A waveguide of width 4 with four bulges

x | 0 | 2 | 3 | 5 | 9 | 13 | 15 | 17 | 18 | 20 | 22 | 24
ceiling | 4 | 3 | 3 | 5 | 4 | 8 | 6 | 6 | 4 | 7 | 4 | 3
floor | 0 | 1 | −1 | −2 | −1 | 0 | −1 | −2 | −1 | 0 | −2 | −1

Two hard walls run straight between these heights, and level beyond them. Bound the eigenvalues λₙ of −∇² below the continuum.

Bounds are rounded outwards (lower ones down, upper ones up), and all levels with the potential V are rounded down. Gaps and percentages come from the printed numbers.

The continuum's edge is π²/16 = 0.6168503. A cross-section of width w costs at least V = π²/w², so the lowest level of −f″ + Vf is a lower bound. Trial states f(x) times the local transverse ground state instead see W = V + (π²(a² + ab + b²)/3 + (a − b)²/4)/w², where a and b are the floor's and ceiling's slopes. So every level of −f″ + Wf is an upper bound (Born–Huang).

x | w | a, b | Ww²
0 to 2 | 4 to 2 | 1/2, −1/2 | 13π²/12 + 1/4 = 10.94
2 to 3 | 2 to 4 | −2, 0 | 7π²/3 + 1 = 24.03
3 to 5 | 4 to 7 | −1/2, 1 | 5π²/4 + 9/16 = 12.90
5 to 9 | 7 to 5 | 1/4, −1/4 | 49π²/48 + 1/16 = 10.14
9 to 13 | 5 to 8 | 1/4, 1 | 23π²/16 + 9/64 = 14.33
13 to 15 | 8 to 7 | −1/2, −1 | 19π²/12 + 1/16 = 15.69
15 to 17 | 7 to 8 | −1/2, 0 | 13π²/12 + 1/16 = 10.75
17 to 18 | 8 to 5 | 1, −2 | 2π² + 9/4 = 21.99
18 to 20 | 5 to 7 | 1/2, 3/2 | 25π²/12 + 1/4 = 20.81
20 to 22 | 7 to 6 | −1, −3/2 | 31π²/12 + 1/16 = 25.56
22 to 24 | 6 to 4 | 1/2, −1/2 | 13π²/12 + 1/4 = 10.94

At the energy edge − κ², the solution that decays on the left starts with f′/f = κ. By Sturm, a level lies lower exactly if f has a node or ends with f′/f < −κ. In unit steps, integrate with each step's least V at κ = 0.64, and with its largest W at κ = 0.49. The integration carries unrounded values.

to x | w there | least V | f′/f | largest W | f′/f
1 | 3 | 0.617 | 0.640 | 1.216 | 0.831
2 | 2 | 1.097 | 0.890 | 2.736 | 1.494
3 | 4 | 0.617 | 0.701 | 6.007 | 2.364
4 | 11/2 | 0.326 | 0.487 | 0.806 | 0.891
5 | 7 | 0.201 | 0.323 | 0.426 | 0.501
6 | 13/2 | 0.201 | 0.240 | 0.240 | 0.234
7 | 6 | 0.234 | 0.215 | 0.282 | 0.110
8 | 11/2 | 0.274 | 0.232 | 0.335 | 0.061
9 | 5 | 0.326 | 0.283 | 0.406 | 0.084
10 | 23/4 | 0.299 | 0.292 | 0.573 | 0.249
11 | 13/2 | 0.234 | 0.246 | 0.433 | 0.245
12 | 29/4 | 0.188 | 0.182 | 0.339 | 0.166
13 | 8 | 0.154 | 0.108 | 0.273 | 0.049
14 | 15/2 | 0.154 | 0.048 | 0.279 | −0.049
15 | 7 | 0.175 | 0.016 | 0.320 | −0.113
16 | 15/2 | 0.175 | −0.016 | 0.219 | −0.317
17 | 8 | 0.154 | −0.071 | 0.191 | −0.777
18 | 5 | 0.154 | −0.135 | 0.880 | −1.038
19 | 6 | 0.274 | −0.081 | 0.832 | −6.7
20 | 7 | 0.201 | −0.094 | 0.578 | node
21 | 13/2 | 0.201 | −0.110 | 0.605 | –
22 | 6 | 0.234 | −0.094 | 0.710 | –
23 | 5 | 0.274 | −0.032 | 0.438 | –
24 | 4 | 0.395 | 0.149 | 0.684 | –

The first ends above −0.64 with no node, so no level is below 0.2072. The second has a node, so λ₁ ≤ 0.3768. These and finer steps give these levels, where with V only the first is a bound:

step | levels with V | with W
1 | 0.2132, 0.3061, 0.3750, 0.4953 | 0.3735, 0.4748
1/4 | 0.2314, 0.3322, 0.4000, 0.5250 | 0.3438, 0.4366, 0.5907
1/32 | 0.2372, 0.3406, 0.4080, 0.5342 | 0.3360, 0.4268, 0.5766

Cutting off a lead 1.5 widths down with a Robin wall of coefficient κ leaves a tail that costs at least its threshold minus κ². So λₙ is at least the smaller of that and the cut region's n-th level, which finite elements bound by Lehmann–Goerisch. The same functions, with tails that decay at the rate κ, give upper bounds. Binding is the edge minus the upper bound.

n | κ | lower | upper | binding/edge | gap/binding
1 | 0.5735 | 0.287782 | 0.287787 | 53.3% | 0.0015%
2 | 0.4718 | 0.394193 | 0.394201 | 36.1% | 0.0036%
3 | 0.3833 | 0.469878 | 0.469888 | 23.8% | 0.0068%
4 | 0.1768 | 0.585559 | 0.585566 | 5.07% | 0.022%

Neumann cuts at x = 0 and 24 leave level 5 at or above 0.7252, so exactly four levels lie below the edge. Of the binding energies of the first four, in steps of 1/32, V gives 115%, 124%, 142% and 264%, and W gives 85%, 85%, 27% and nothing.